Error bounds on the quadrupole moment Θ_zz of nitrogen trifluoride

Nitrogen trifluoride, NF₃, has three equal bonds from N, spaced evenly about the z axis at the polar angle ∠FNz, one of them in the yz plane. It has N–F = 1.37 Å and ∠FNz = 64°. Ĥ is the Coulomb Hamiltonian of 14 electrons (20 more are frozen) in 10 orbitals: 5a₁² 4e⁴ 5e⁴ 1a₂² 6a₁² of Hartree–Fock (RHF) in cc-pVDZ, and the 3 virtual combinations closest to the STO-3G space. Its rounded integrals define a finite-basis problem, not the continuum one. Energies are in mEh, with totals counted from E(RHF) = −352.552 Eh. The Fock levels are 5a₁ −844 (69% on F), 4e −738 (98% on F), 5e −680 (98% on F), 1a₂ −679 (100% on F), 6a₁ −555 (52% on N), 6e 307 (62% on N) and 7a₁ 320 (52% on F). Percentages are uncertified weights of orbitals on sets of like atoms and, below, of vectors in excitations i → a of the RHF determinant (only the largest are listed).

ψ is the lowest of 2510 ¹A′ states (in Cs), and A is the quadrupole moment Θ_zz, ½Σq(3z² − r²) over all charges q, about the centre of nuclear charge (in ea₀²). Operators are projected on these states. Enclose ⟨A⟩ in ψ from the means E, a and standard deviations σ, Δ of Ĥ, A in trial states φ: configuration interaction truncated by excitation rank. A sharp floor under the second level may be used. Bounds are rounded outwards. Widths are taken from the printed bounds; other table entries, intermediate steps and diagnostics use unrounded values.

As an exception, ratios quoted in the text come from the printed numbers. Bounds on sin θ and the margin after ± are rounded up, and the worst-case cos θ down.

The one-electron matrix of A has the rounded eigenvalues −2.06, 0.31 (×2), 1.67, 2.2 (×2), 2.23, 3.02, 3.05 (×2), and the nuclei and frozen electrons add −27.06. Filling the unrounded ones from either end with 7 pairs gives A₋ = −13.4 ≤ A ≤ A₊ = 7.8. Shell by shell, RHF gives −27.059 (nuclei and frozen electrons) + 2×1.018 (5a₁) + 4×2.219 (4e) + 4×2.927 (5e) + 2×3.016 (1a₂) − 2×0.520 (6a₁) ≈ 0.55. The determinant's Δ² = 2×0.909² (6a₁ → 7a₁) + 2×0.877² (5a₁ → 7a₁) + 4×0.377² (4e → 6e) + 4×0.322² (5e → 6e) ≈ 2.04², and its σ² = 221² is 12% 6a₁² → 6e², 9.9% 5e² → 7a₁² and 7.9% 5e 6a₁ → 6e 7a₁. The second ¹A′ level (70% 6a₁ → 6e), rounded down, is β = 352. A verified Cholesky factorization of Ĥ − β plus a rank-one term proves that only ψ lies below it (this step needs the whole matrix, and is not timed below).

Write ψ = φ cos θ + χ sin θ, with χ ⊥ φ. Any admixture of levels above β adds to the spread of φ's energy, so (Temple, Eckart) tan θ ≤ σ/(β − E), which for CISD is 58.68/(352 + 36.5): at worst, sin θ = 0.1494 and cos θ = 0.9887. If B ⪰ 0 has mean b in φ, Cauchy–Schwarz gives ⟨B⟩ ≥ ⟨ψ|B|φ⟩²/b ≥ (b cos θ − Δ sin θ)²/b for a positive bracket (Weinhold). Here a = 0.66 and Δ = 2.043. For B = A + 13.4 the bracket is 14.06×0.9887 − 2.043×0.1494 = 13.60, so ⟨A⟩ ≥ −13.4 + 13.60²/14.06 ≈ −0.3. For B = 7.8 − A the bracket is 7.14×0.9887 − 2.043×0.1494 = 6.75, so ⟨A⟩ ≤ 7.8 − 6.75²/7.14 ≈ 1.5. Without Δ, the bound a ± (A₊ − A₋) sin θ = 0.66 ± 3.17 is 3.5 times as wide.

The same steps for each trial state, with the milliseconds taken to find it, give:
φ | dimension | ms | E | σ | a | Δ | sin θ ≤ | lower | upper
RHF | 1 | <0.1 | 0.0 | 221 | 0.55 | 2.04 | 0.532 | −5.2 | 4.3
CISD | 133 | 1 | −36.5 | 58.7 | 0.66 | 2.04 | 0.150 | −0.3 | 1.5
CISDT | 600 | 21 | −37.5 | 35.7 | 0.67 | 2.05 | 0.0914 | 0.18 | 1.10
CISDTQ | 1518 | 440 | −37.9 | 5.75 | 0.67 | 2.05 | 0.0148 | 0.60 | 0.74
CISDTQ5 | 2256 | 1300 | −38.0 | 1.60 | 0.673 | 2.05 | 0.00411 | 0.655 | 0.690

The RHF value, 0.55296, is first excluded by CISDTQ, and CISDTQ5 proves that correlation in this space raises ⟨A⟩ by 0.102 to 0.138 ea₀². ⟨A⟩ is positive, as CISDT is the first to prove. The width at CISDTQ5 is 29% of 0.120, the distance from RHF's 0.553 to the uncertified true 0.673.

Diagonalization (uncertified) gives E₀ = −37.95 and ⟨A⟩ = 0.6728, and locates the slack. For some of the trial states, the table compares the bound on sin θ that an exact E₀ would allow with the true value, and then shows what the error χ is made of and how much it changes ⟨A⟩:
φ | E − E₀ | Eckart's √((E − E₀)/(β − E₀)) | true sin θ | χ | cosine of χ and (A − a)φ | linear term, sin 2θ ⟨χ, Aφ⟩ | ⟨A⟩ − a
CISD | 1.5 | 0.062 | 0.028 | 65% triples | 0.15 | 0.017 | 0.015
CISDT | 0.47 | 0.035 | 0.014 | 93% quadruples | 0.037 | 0.0021 | 0.0017
CISDTQ | 0.0082 | 0.0046 | 0.0015 | 90% 5-fold excitations | 0.0081 | 4.9×10⁻⁵ | 4.1×10⁻⁵
CISDTQ5 | 0.00059 | 0.0013 | 0.00037 | 97% 6-fold excitations | 0.00055 | 8.4×10⁻⁷ | 2.5×10⁻⁷

At CISDT, the bound on sin θ is 6.5 times the truth: it allows for an error only 390 above E₀, while the root-mean-square excitation is 2580. For CISDT, (A − a)φ is 91% singles and χ mainly quadruples, and taking the two as parallel overstates the linear term 27-fold.

With CISDTQ5's sin θ ≤ 0.00411, other observables are bounded too:
observable | range | RHF | a | Δ | lower | upper
dipole moment μ_z, Σqz over all charges q, about the centre of nuclear charge (in D) | [−6.8, 9.6] | −0.434 | −0.520 | 1.39 | −0.532 | −0.508
number of promoted electrons, the total occupation of the orbitals that RHF leaves empty | [0, 6] | 0 | 0.0658 | 0.356 | 0.0629 | 0.0689